Density-matrix conditions for oxazole in the Pariser–Parr–Pople model

The molecule is C₃H₃NO, with the SMILES c1cocn1. Its five heavy atoms, numbered in that order, have one π orbital each, and the five bonds are 1–2–3–4–5 and 1–5. The Hamiltonian is H = −t Σ hᵢⱼ + Σ εᵢnᵢ + U Σ nᵢ↑nᵢ↓ + Σ Vᵢⱼ(nᵢ − zᵢ)(nⱼ − zⱼ), where hᵢⱼ = Σσ (c†ᵢσ cⱼσ + h.c.) hops along a bond. Here t = 2.4 eV and U = 8 eV. The site energy εᵢ is −10 eV on oxygen 3, −2 eV on nitrogen 5, and 0 elsewhere. The core charge zᵢ is 2 on atom 3, and 1 elsewhere. The geometry is idealized as flat, with bonds of 1.4 Å and regular rings. The last sum has each pair of atoms once. At r Å apart, Vᵢⱼ is the screened form U/(2√(1 + 0.6117r²)) rounded to 0.01 eV, which at the shortest distances gives 2.70 eV at 1.40 Å and 1.97 eV at 2.265 Å.

We bound E₀, the lowest energy of this finite lattice model with six π electrons and any spin, by minimizing ⟨H⟩ under conditions that every two-electron density matrix obeys. The dual solutions are verified in interval arithmetic.

Bounds are rounded outwards (lower ones down, upper ones up). Gaps, gains and their percentages come from the printed numbers, and those marked ≤ are rounded up.

The Hückel levels are −11.112, −4.492, −1.702, 1.960 and 3.347 eV, so six free electrons close a shell below a gap of 3.662 eV. The best determinant found gives E₀ ≤ −21.9451 eV and a numerical eigenvector of spin 0 over 100 determinants gives E₀ ≤ −22.8138 eV, a correlation energy of 0.8687 eV.

Averaged over spin rotations, the one- and two-electron density matrices have 190 distinct entries, which fix ⟨H⟩ and are tied by ⟨Σnᵢ⟩ = 6 and ⟨c†c(Σnᵢ − 6)⟩ = 0. Condition D asks for ⟨A†A⟩ ≥ 0 for every combination A of products cc, which gives blocks of 15 singlet and 10 triplet pairs. Alone, it lets all 15 electron pairs take the ground state of two electrons with the one-body terms divided by 5, after the products of charges are expanded. That energy is at least −5.3332 eV for a singlet and −5.2380 eV for a triplet, so E₀ ≥ 32.69 + 15×(−5.3332) = −47.3080 eV. This puts 4.13 electrons in one orbital.

Q does the same for c†c†, and G for c†c less a constant, with 25 charge and 25 spin operators. T1 and T2 ask for ⟨A†A + AA†⟩ ≥ 0 with A made of ccc or of c†cc, in which three-electron terms cancel; T2 has 125 spin-½ and 50 spin-3/2 operators.

conditions | largest block | seconds | E₀ ≥ | gap/correlation energy
DQ | 15 | 0.07 | −23.437 | 72%
DG | 25 | 0.1 | −22.997 | 21%
DQG | 25 | 0.1 | −22.8500 | 4.2%
DQG + T1 | 40 | 0.2 | −22.8190 | 0.60%
DQG + T2 terms within a bond | 35 | 0.2 | −22.8500 | 4.2%
DQG + T2 terms on any two atoms | 65 | 0.3 | −22.8344 | 2.4%
DQG + T1 + T2 | 125 | 1.2 | −22.8143 | 0.058%

The optima found violate the missing conditions by these lowest eigenvalues, for A with a unit vector of coefficients over distinct products of spin orbitals.

optimum | Q (singlet, triplet) | G (charge, spin) | T1 (spin ½, 3/2) | T2 (spin ½, 3/2)
D | −2.0, −2.0 | −5.4, −8.3 | −2.0, −2.0 | −8.3, −8.3
DQ | imposed | −0.087, −0.12 | −0.082, −0.029 | −0.18, −0.12
DG | −0.037, −0.0071 | imposed | −0.022, −0.0043 | −0.045, −0.023
DQG | imposed | imposed | −0.0050, −0.0015 | −0.0079, −0.0050
DQG + T1 | imposed | imposed | imposed | −0.00047, −0.00029

A most violated T2 operator at the DQG optimum has 8%, 68% and 24% of its weight on one, two and three atoms. Of the 0.0357 eV that T1 and T2 gain together, T1 alone brings 87% and T2 within bonds 0%. Taking one block out of DQG lowers its unrounded bound (in eV) by 0.179 for G's spin block, 0.114 for G's charge block, 0.091 for Q's singlets, 0.036 for D's singlets and 0.014 for Q's triplets, and by under 0.001 for D's triplets. Some of the uncertified optimal moments compare with the trial state's as follows.

moment | DQ | DQG | all five | trial state
⟨n₁⟩ | 1.027 | 1.023 | 1.024 | 1.024
⟨n₂⟩ | 1.047 | 1.039 | 1.038 | 1.038
⟨n₃⟩ | 1.747 | 1.762 | 1.762 | 1.762
⟨n₄⟩ | 0.977 | 0.952 | 0.948 | 0.948
⟨n₅⟩ | 1.201 | 1.225 | 1.228 | 1.228
⟨n₁↑n₁↓⟩ | 0.147 | 0.179 | 0.184 | 0.184
⟨n₂↑n₂↓⟩ | 0.163 | 0.181 | 0.182 | 0.182
⟨n₃↑n₃↓⟩ | 0.751 | 0.769 | 0.771 | 0.771
⟨n₄↑n₄↓⟩ | 0.129 | 0.144 | 0.144 | 0.144
⟨n₅↑n₅↓⟩ | 0.255 | 0.305 | 0.313 | 0.313
⟨h₁₂⟩ | 1.493 | 1.498 | 1.503 | 1.504
⟨h₁₅⟩ | 0.992 | 1.001 | 1.004 | 1.004
⟨h₂₃⟩ | 0.780 | 0.755 | 0.755 | 0.755
⟨h₃₄⟩ | 0.848 | 0.834 | 0.837 | 0.837
⟨h₄₅⟩ | 1.443 | 1.457 | 1.461 | 1.462
⟨S₁·S₂⟩ | −0.459 | −0.370 | −0.365 | −0.366
⟨S₁·S₅⟩ | −0.230 | −0.154 | −0.152 | −0.152
⟨S₂·S₃⟩ | −0.082 | −0.060 | −0.061 | −0.061
⟨S₃·S₄⟩ | −0.098 | −0.077 | −0.079 | −0.079
natural occupation 2 | 1.928 | 1.946 | 1.951 | 1.951
natural occupation 3 | 1.920 | 1.899 | 1.901 | 1.901
natural occupation 4 | 0.080 | 0.097 | 0.091 | 0.091
natural occupation 5 | 0.080 | 0.061 | 0.060 | 0.060

As the electron number N varies, the first three rungs give these lower bounds.

N | best determinant | trial spin | E₀ ≤ | DQ | DG | DQG | last gap/correlation energy
4 | −20.459 | 0 | −20.966 | −21.343 | −21.027 | −21.011 | 8.9%
5 | −23.236 | 1/2 | −23.739 | −24.369 | −24.009 | −23.906 | 33%
6 | −21.9451 | 0 | −22.8138 | −23.437 | −22.997 | −22.8500 | 4.2%
7 | −14.595 | 1/2 | −15.052 | −15.342 | −15.647 | −15.113 | 13%
8 | −3.27543 | 0 | −3.46904 | −3.46905 | −4.290 | −3.46905 | ≤0.01%